Bounds on the spin states of a tetrahedral d³ complex

The cluster has eight orbitals and nine electrons, with model parameters in eV:
- ion A: orbitals xz, yz, xy, z² and x²−y² at ε = −9.8, with xz, yz and xy raised by 2; U = 6, J = 0.8
- ligand L: orbitals xz, yz and xy at ε = 0; no interaction
Each atom has Σ εᵢnᵢ + U Σ nᵢ↑nᵢ↓, plus Kanamori's (U − 5J/2)nᵢnⱼ − 2J Sᵢ·Sⱼ + J(c†ᵢ↑c†ᵢ↓cⱼ↓cⱼ↑ + h.c.) for each pair of its orbitals. The hopping −t Σσ (c†ᵢσ cⱼσ + h.c.) has t = 1.2 for A(xz)–L(xz), A(yz)–L(yz) and A(xy)–L(xy). Ligand orbitals are named after the d orbitals whose symmetry they share.

E(S) is this finite model's lowest energy with total spin S, measured from −16.6 eV, the rounded minimum without hopping. Which spin is lowest, and how much of the Hilbert space does a proof need?

Bounds are rounded outwards (lower ones down, upper ones up, after a tiny safety margin that can shift even round values). Differences and percentages come from the printed numbers.

Write n(s) for an atom with n electrons and spin s. The atomic multiplets used below are
- A: 3(3/2) at −16.6; 3(1/2) at −15.724; 4(2) at −13.6; 4(1) at −11.853, −10.4 and −8; 4(0) at −10.253; 5(5/2) at −7; 5(3/2) at −4.354, −3 and −1.4; 5(1/2) at −1.954
- L: 0 for any filling

Sort the states of spin S into classes by the multiplet on each atom. If a state's parts have lengths xₖ, then ⟨H⟩ ≥ Σ fₖxₖ² − 2Σ τₖₗxₖxₗ, where fₖ is class k's atomic energy and τₖₗ, for l < k, is the norm of the hopping between two classes. So this comparison matrix's lowest eigenvalue bounds E(S) from below. H also conserves the parity of the electron count in each of {A(xz), L(xz)}, {A(yz), L(yz)}, {A(xy), L(xy)}, A(z²) and A(x²−y²), so each parity sector can have its own matrix, and E(S) is at least the least of their bounds. Numerically a lowest state lies in (even, even, even, even, odd) for S = 1/2, (even, even, odd, odd, odd) for S = 3/2 and (even, odd, even, odd, odd) for S = 5/2. There the matrix has 33 classes for S = 1/2, 21 classes for S = 3/2 and nine classes for S = 5/2, of which the table lists the main ones.

class | A L | f | τ to earlier rows, S = 1/2 | τ to earlier rows, S = 3/2 | τ to earlier rows, S = 5/2 | x² at the bound, S = 3/2 | true weight
1 | 3(3/2) 6(0) | 0 | no such state | – | no such state | 0.725 | 0.739
2 | 3(1/2) 6(0) | 0.876 | – | no such state | no such state | – | –
3 | 4(2) 5(1/2) | 3 | no such state | 1.90 to 1 | – | 0.193 | 0.191
4 | 4(1) 5(1/2) | 4.747 | 2.52 to 2 | no such state | no such state | – | –
5 | 4(1) 5(1/2) | 6.2 | no such state | 1.77 to 1 | no such state | 0.058 | 0.050
6 | 4(0) 5(1/2) | 6.347 | 1.46 to 2 | no such state | no such state | – | –
7 | 4(1) 5(1/2) | 8.6 | no such state | 0.693 to 1 | no such state | 0.005 | 0.004
8 | 5(5/2) 4(0) | 9.6 | no such state | no such state | 1.20 to 3 | – | –
9 | 5(5/2) 4(1) | 9.6 | no such state | 1.86 to 3 | 1.42 to 3 | 0.006 | 0.006
10 | 5(3/2) 4(1) | 12.246 | 2.74 to 4 | no such state | no such state | – | –
11 | 5(3/2) 4(0) | 13.6 | no such state | 1.50 to 3, 1.44 to 5 | no such state | 0.005 | 0.004
12 | 5(3/2) 4(1) | 13.6 | no such state | 0.900 to 3, 1.82 to 5 | 1.47 to 3 | 0.003 | 0.002
13 | 5(1/2) 4(0) | 14.646 | 1.87 to 4, 1.49 to 6 | no such state | no such state | – | –
14 | 5(3/2) 4(1) | 15.2 | no such state | 0.520 to 3, 1.02 to 5, 1.26 to 7 | 0.849 to 3 | 0.001 | 0.0006
the rest | … | … | … | … | … | 0.004 | 0.003

With their entries unrounded, the whole matrices' lowest eigenvalues are at least −0.896, −1.537 and 2.243. Next, keep all states below a cut in f. Alone they give an upper bound. Keeping their coupling to the rest, whose own block is replaced by floors from its comparison matrix, gives a lower bound. For S = 3/2 the cuts keep 3, 9, 43, 136 and 382 of 1344 states. The last row is a verified diagonalization, and the others took 61 s in all.

method | E(1/2) | E(3/2) | E(5/2)
classes by charge alone | ≥ −1.003 | ≥ −1.881 | ≥ 2.378
classes by multiplet | ≥ −0.914 | ≥ −1.591 | ≥ 2.081
classes by multiplet and parity | ≥ −0.896 | ≥ −1.537 | ≥ 2.243
cut at 1 eV | [−0.896, 0.876] | [−1.537, 0.001] | ≥ 2.243
cut at 3 eV | [−0.896, 0.876] | [−1.537, 0.001] | ≥ 2.243
cut at 6 eV | [−0.896, −0.367] | [−1.537, −0.918] | [2.368, 3.001]
cut at 10 eV | [−0.896, −0.615] | [−1.536, −1.352] | [2.456, 2.708]
cut at 16 eV | [−0.866, −0.830] | [−1.483, −1.460] | [2.493, 2.516]
all states | [−0.8570, −0.8569] | [−1.4789, −1.4788] | [2.5024, 2.5025]

For S = 3/2 the multiplet bound in the sector shown misses the last row's upper end by 0.0582 eV, or 3.9% of |E(3/2)|, which measures the gain from hopping. Making the true state's couplings between classes all negative changes nothing, so the slack comes from its parts not attaining the norms and floors. Finer classes needn't help: for S = 5/2, splitting the charge classes by multiplet lowers the bound. The ground state is a quartet, as the same diagonalization puts the spins not shown at or above 9.50 eV, and the doublet is 621.8 to 622.0 meV higher. Given its upper bound, the rows down to classes by charge alone already exclude the other spins shown.

With every hopping scaled, the bound by multiplet and parity and a numerical eigenvector give these brackets.

factor | E(1/2) | E(3/2) | E(5/2) | width/|E(3/2)|
0.25 | [0.75037, 0.75063] | [−0.10862, −0.10826] | [2.950, 2.968] | 0.33%
0.5 | [0.3894, 0.3929] | [−0.4208, −0.4157] | [2.805, 2.873] | 1.2%
1.5 | [−2.723, −2.588] | [−3.150, −2.940] | [1.366, 1.920] | 7.1%
2 | [−4.940, −4.635] | [−5.148, −4.664] | [0.231, 1.159] | 10%